Sharing out the kinetic energy in H₅⁴⁺ as a piece of the face-centred cubic lattice

Nuclei 1–5, each of charge 1, are fixed at (0,0,0), (1,1,0), (1,1,2), (2,1,1) and (3,2,1), in units of 1.5/√2. An electron in ℝ³, at distances r₁, …, r₅ from them, has H = −½Δ − 1/r₁ − … − 1/r₅ in atomic units. How well do fragments of fewer than 5 nuclei bound its ground energy E from below?

Bounds are rounded outwards (lower ones down, upper ones up). Gaps, and the percentages of them closed, come from the printed bounds.

The point group is C₁, and no two sites are equivalent. The distances are
site | to 1 | to 2 | to 3 | to 4 | to 5
1 | 0 | 1.5 | 2.60 | 2.60 | 3.97
2 | 1.5 | 0 | 2.12 | 1.5 | 2.60
3 | 2.60 | 2.12 | 0 | 1.5 | 2.60
4 | 2.60 | 1.5 | 1.5 | 0 | 1.5
5 | 3.97 | 2.60 | 2.60 | 1.5 | 0

If H is an average of Hamiltonians with charges on fewer sites, E is at least the average of their ground energies, since H's ground state is a trial state for each of these fragments. Single atoms do best with charge 5 each and the weights 1/5, 1/5, 1/5, 1/5 and 1/5, which gives E ≥ −12.5. For more sites, a search with linear programs picks weights, and charges in steps of 0.5. Beyond pairs it skips some sets of sites, favouring the most spread out. Pairs are certified in spheroidal coordinates, larger fragments by Birman–Schwinger.

With nearest-neighbour pairs:
−½Δ − 3/r₁ − 3/r₂ (sites 1.5 apart) ≥ −6.806, weight 1/3
−½Δ − 3/r₃ − 1.5/r₄ (sites 1.5 apart) ≥ −5.518, weight 1/3
−½Δ − 1.5/r₄ − 3/r₅ (sites 1.5 apart) ≥ −5.518, weight 1/3
The charges add up: (1/3)(3) = 1 on {1}; (1/3)(3) = 1 on {2}; (1/3)(3) = 1 on {3}; (1/3)(1.5) + (1/3)(1.5) = 1 on {4}; (1/3)(3) = 1 on {5}. So E ≥ −(1/3)(6.806) − (1/3)(5.518) − (1/3)(5.518) ≥ −5.948.

With all pairs:
−½Δ − 2.5/r₁ − 2.5/r₄ (sites 2.60 apart) ≥ −4.139, weight 2/5
−½Δ − 2.5/r₂ − 2.5/r₃ (sites 2.12 apart) ≥ −4.428, weight 1/5
−½Δ − 2.5/r₂ − 2.5/r₅ (sites 2.60 apart) ≥ −4.139, weight 1/5
−½Δ − 2.5/r₃ − 2.5/r₅ (sites 2.60 apart) ≥ −4.139, weight 1/5
The charges add up: (2/5)(2.5) = 1 on {1}; (1/5)(2.5) + (1/5)(2.5) = 1 on {2}; (1/5)(2.5) + (1/5)(2.5) = 1 on {3}; (2/5)(2.5) = 1 on {4}; (1/5)(2.5) + (1/5)(2.5) = 1 on {5}. So E ≥ −(2/5)(4.139) − (1/5)(4.428) − (1/5)(4.139) − (1/5)(4.139) ≥ −4.197.

With triples:
−½Δ − 1.5/r₁ − 1.5/r₂ − 2/r₄ (sites 1.5, 2.60, 1.5 apart) ≥ −3.813, weight 4/23
−½Δ − 1.5/r₁ − 1/r₃ − 1.5/r₄ (sites 2.60, 2.60, 1.5 apart) ≥ −2.479, weight 6/23
−½Δ − 2/r₁ − 1.5/r₄ − 1.5/r₅ (sites 2.60, 3.97, 1.5 apart) ≥ −3.056, weight 4/23
−½Δ − 1.5/r₂ − 1.5/r₃ − 1.5/r₅ (sites 2.12, 2.60, 2.60 apart) ≥ −2.646, weight 2/23
−½Δ − 2/r₂ − 2/r₃ − 2/r₅ ≥ −3.938, weight 7/23
The charges add up: (4/23)(1.5) + (6/23)(1.5) + (4/23)(2) = 1 on {1}; (4/23)(1.5) + (2/23)(1.5) + (7/23)(2) = 1 on {2}; (6/23)(1) + (2/23)(1.5) + (7/23)(2) = 1 on {3}; (4/23)(2) + (6/23)(1.5) + (4/23)(1.5) = 1 on {4}; (4/23)(1.5) + (2/23)(1.5) + (7/23)(2) = 1 on {5}. So E ≥ −(4/23)(3.813) − (6/23)(2.479) − (4/23)(3.056) − (2/23)(2.646) − (7/23)(3.938) ≥ −3.270.

With quadruples:
−½Δ − 1/r₁ − 1.5/r₂ − 1.5/r₃ − 1.5/r₄ (sites 1.5, 2.60, 2.60, 2.12, 1.5, 1.5 apart) ≥ −3.855, weight 2/9
−½Δ − 0.5/r₁ − 1.5/r₂ − 1.5/r₃ − 1.5/r₅ (sites 1.5, 2.60, 3.97, 2.12, 2.60, 2.60 apart) ≥ −2.902, weight 1/9
−½Δ − 1/r₁ − 1.5/r₂ − 1.5/r₄ − 1.5/r₅ (sites 1.5, 2.60, 3.97, 1.5, 2.60, 1.5 apart) ≥ −3.694, weight 2/9
−½Δ − 1.5/r₁ − 1/r₃ − 1/r₄ − 1/r₅ (sites 2.60, 2.60, 3.97, 1.5, 2.60, 1.5 apart) ≥ −2.437, weight 1/3
−½Δ − 1.5/r₂ − 1.5/r₃ − 1.5/r₅ (sites 2.12, 2.60, 2.60 apart) ≥ −2.646, weight 1/9
The charges add up: (2/9)(1) + (1/9)(0.5) + (2/9)(1) + (1/3)(1.5) = 1 on {1}; (2/9)(1.5) + (1/9)(1.5) + (2/9)(1.5) + (1/9)(1.5) = 1 on {2}; (2/9)(1.5) + (1/9)(1.5) + (1/3)(1) + (1/9)(1.5) = 1 on {3}; (2/9)(1.5) + (2/9)(1.5) + (1/3)(1) = 1 on {4}; (1/9)(1.5) + (2/9)(1.5) + (1/3)(1) + (1/9)(1.5) = 1 on {5}. So E ≥ −(2/9)(3.855) − (1/9)(2.902) − (2/9)(3.694) − (1/3)(2.437) − (1/9)(2.646) ≥ −3.107.

All 5 nuclei together, with 8 Sturmian shells each, give −2.919 ≤ E ≤ −2.905 in 0.9 s. Gaps are measured from −2.905.
fragments | site sets tried | lower | gap/(−E) | previous gap closed | added time
atoms | 5 | −12.5 | 330% | – | –
nearest-neighbour pairs | 4 | −5.948 | 105% | 68% | 0.2 s
all pairs | 10 | −4.197 | 44% | 58% | 0.1 s
triples | 7 | −3.270 | 13% | 72% | 18 s
quadruples | 4 | −3.107 | 7.0% | 45% | 20 s

By weight, the chosen pairs are 2.50 apart, against 2.25 over all 10 pairs. Searching again without one pair takes −4.197 to −4.439 for {1,4}, −4.336 for {2,3}, −4.318 for {2,5} and −4.318 for {3,5}. The pair bound lets each fragment choose its own state, with these uncertified moments:
state | ⟨−½Δ⟩ | ⟨1/r⟩ at 1 | ⟨1/r⟩ at 2 | ⟨1/r⟩ at 3 | ⟨1/r⟩ at 4 | ⟨1/r⟩ at 5
{1,4}, charges 2.5, 2.5 | 2.92 | 1.41 | – | – | 1.41 | –
{2,3}, charges 2.5, 2.5 | 2.79 | – | 1.44 | 1.44 | – | –
{2,5}, charges 2.5, 2.5 | 2.92 | – | 1.41 | – | – | 1.41
{3,5}, charges 2.5, 2.5 | 2.92 | – | – | 1.41 | – | 1.41
all 5 | 0.83 | 0.505 | 0.881 | 0.718 | 1.08 | 0.551
On average they pay 2.89 of kinetic energy for 7.09 of attraction, where the real state pays 0.83 for 3.7.

The nuclei repel by at least 4.929, so the −4.197 from all pairs, unlike the atoms' bound, puts this geometry above −0.5, the energy of hydrogen and 4 distant bare nuclei.